Twelve spin-polarized electrons in a three-dimensional parabolic dot

N = 12 spin-polarized electrons have H = Σ½(pᵢ² + rᵢ²) + ΣV(rᵢⱼ) on ℝ³, in oscillator units, with V = 10/r for each of 66 pair distances r. This is Hooke's atom with ω = 1/100 in atomic units. E is the ground-state energy.

Bounds are rounded outwards (lower ones down, upper ones up). Gaps come from the printed numbers.

Filling shells gives 1 × 1.5 + 3 × 2.5 + 6 × 3.5 + 2 × 4.5 = 39 for V = 0, of which 37.5 is internal. Keeping fractions x of the internal kinetic energy and y of the trap leaves 37.5√(xy).

Tangent: convexity in r² gives 1/r ≥ 3/(2 × 5.05) − r²/(2 × 5.05³). Over 66 pairs that uses 12 × 10/5.05³ = 0.93177 of the trap, so E ≥ 1.5 + 37.5√0.06823 + 990/5.05, at least 207.33.

Pairs: give them 0.9 of the kinetic energy and 0.99 of the trap, as 1.8p²/12 + 0.99r²/24 + 10/r each. Its levels are certified to be at least 3.1808 in odd states. So E ≥ 1.5 + 37.5√(0.1 × 0.01) + 66 × 3.1808 ≥ 212.61. Giving them everything, as Hall and Post do, yields 212.74, which is better.

Onsager: centre a countercharge 12 on the centre of mass, ρ = 0, filling a ball of radius 5.05. Its potential is at least 18(1 − ρ²/76.5075)/5.05, and its self-energy is 86.4/5.05. Spreading each electron in a ball of radius 5.05/∛12 costs at most 0.9∛12/5.05. As field energy is positive, ΣV + 0.93177 × ½Σρᵢ² ≥ 10 × (25.663 − 4.896) up to rounding, so E ≥ 1.5 + 37.5√0.06823 + 207.670, at least 218.96.

From above, average the C(10, 2) determinants of least quanta at internal frequency Ω. By relative quanta q, with 1/r in units of √(Ω/2π):
q | pairs | ⟨1/r⟩ | product
1 | 467/12 | 4/3 | 51.8889
3 | 145/6 | 1 | 24.1667
5 | 35/12 | 5/6 | 2.4306
The sum is 78.4862, so the energy is 1.5 + 18.75(Ω + 1/Ω) + 313.1146√Ω, and Ω = 0.23 gives E ≤ 237.50.

Relative to the shift 237.50 − 39, the gaps are 15% for the tangent, 12% for pairs and 9.3% for Onsager, so 218.96 ≤ E ≤ 237.50.

For other N:
N | free | tangent point | tangent bound | radius | Onsager | Ω | upper
6 | 16 | 4.1 | 61.59 | 4.1 | 61.80 | 0.31 | 69.34
11 | 34.5 | 4.9 | 178.28 | 4.9 | 187.22 | 0.24 | 203.63
13 | 43.5 | 5.2 | 238.03 | 5.15 | 252.64 | 0.23 | 273.28
24 | 97 | 6.3 | 677.78 | 6.3 | 744.60 | 0.18 | 787.74